Stability against breakup of charges (+4, −1, −1, −1) of masses (∞, 5, 1, 1)

Four point charges move in continuous three-dimensional space, with H = Σ pᵢ²/2mᵢ + Σᵢ<ⱼ qᵢqⱼ/rᵢⱼ and ħ = 1. Particles 1 to 4 have charges +4, −1, −1, −1 and masses ∞, 5, 1, 1. E is the bottom of the spectrum, with identical particles symmetric in space. Labels such as 12 name groups of particles. Is there a bound state, and by how much?

All bounds are rounded outwards (lower ones down, upper ones up). Percentages come from the printed numbers and, except the first trial function's, are rounded down.

By the HVZ theorem the continuum starts at the lowest breakup into two fragments. A trial energy proves binding only against lower bounds on those. A fragment with no attraction counts as 0, and a pair with attraction −g/r and ν = 1/mᵢ + 1/mⱼ has −g²/(2ν). Triples are bounded below by a verified local energy (Barta) or by their pairs. Upper bounds come from Gaussians or from their own breakups. Rounded outwards:
12: g = 4, ν = 0.2, energy −40
13, 14: g = 4, ν = 1, energy −8
123, 124: [−44.690, −44.613], at least 11% below its pair 12
134: [−13.684, −13.655], at least 70% below its pair 13

The breakups, up to symmetry, are:
fragments | their charges | energy
123 + 4 | +2, −1 | [−44.690, −44.613]
12 + 34 | +3, −2 | −40
134 + 2 | +2, −1 | [−13.684, −13.655]
13 + 24 | +3, −2 | −8
234 + 1 | −3, +4 | 0
The lowest is 123 + 4. If the lowest breakup has oppositely charged fragments, their 1/r tail binds them. Here every breakup is of that type. So the system is bound whatever a trial function gives.

A first trial function is exp(−Σ aᵢⱼrᵢⱼ²), with a₁₂ = 110, a₁₃ = a₁₄ = 2.0 and the rest zero. Its kinetic energy is (3/2)Σaν ≈ (3/2)(110 × 0.2 + 2 × 2.0 × 1) ≈ 39.0. Each ⟨1/r⟩ is √(8/(πΩ)), where Ω is the pair's resistance in a network of conductances aᵢⱼ: Ω₁₂ = 0.009091, Ω₁₃ = Ω₁₄ = 0.5000, Ω₂₃ = Ω₂₄ = 0.5091, Ω₃₄ = 1.000. The potential energy is −4 × 16.74 − 8 × 2.257 + 2 × 2.236 + 1.596 ≈ −78.9. The total, about −39.9, is 11% short of −44.690.

Sums of such Gaussians, symmetrized and with every aᵢⱼ locally optimized as a random search adds terms, under a growing cap on their widths, give in ball arithmetic the upper bounds U. Margins are relative, and rounded down.
Gaussians | U | margin below −44.690 | below −44.613 (no proof) | seconds
1 | −40.5 | −9.38% | −9.22% | 0.01
3 | −46.3 | 3.60% | 3.78% | 0.05
8 | −47.2 | 5.61% | 5.79% | 0.2
20 | −47.438 | 6.14% | 6.33% | 0.7
60 | −47.460 | 6.19% | 6.38% | 1.7
200 | −47.461 | 6.20% | 6.38% | 12

U first passes −44.690 with three Gaussians. The system is bound, by at least 2.77. A separate splitting of H into triples gives E ≥ −47.60, so the binding energy is at most 2.99.

In the last trial state (⟨1/r⟩ is rounded so as to raise the energy, and ⟨r⟩ is uncertified):
pairs | qᵢqⱼ | ⟨1/r⟩ | ⟨r⟩ | ⟨r⟩ of the pair alone
12 | −4 | 19.917 | 0.0754 | 0.0750
13, 14 | −4 | 2.7745 | 0.560 | 0.375
23, 24 | +1 | 2.6680 | 0.567 | –
34 | +1 | 1.6091 | 0.843 | –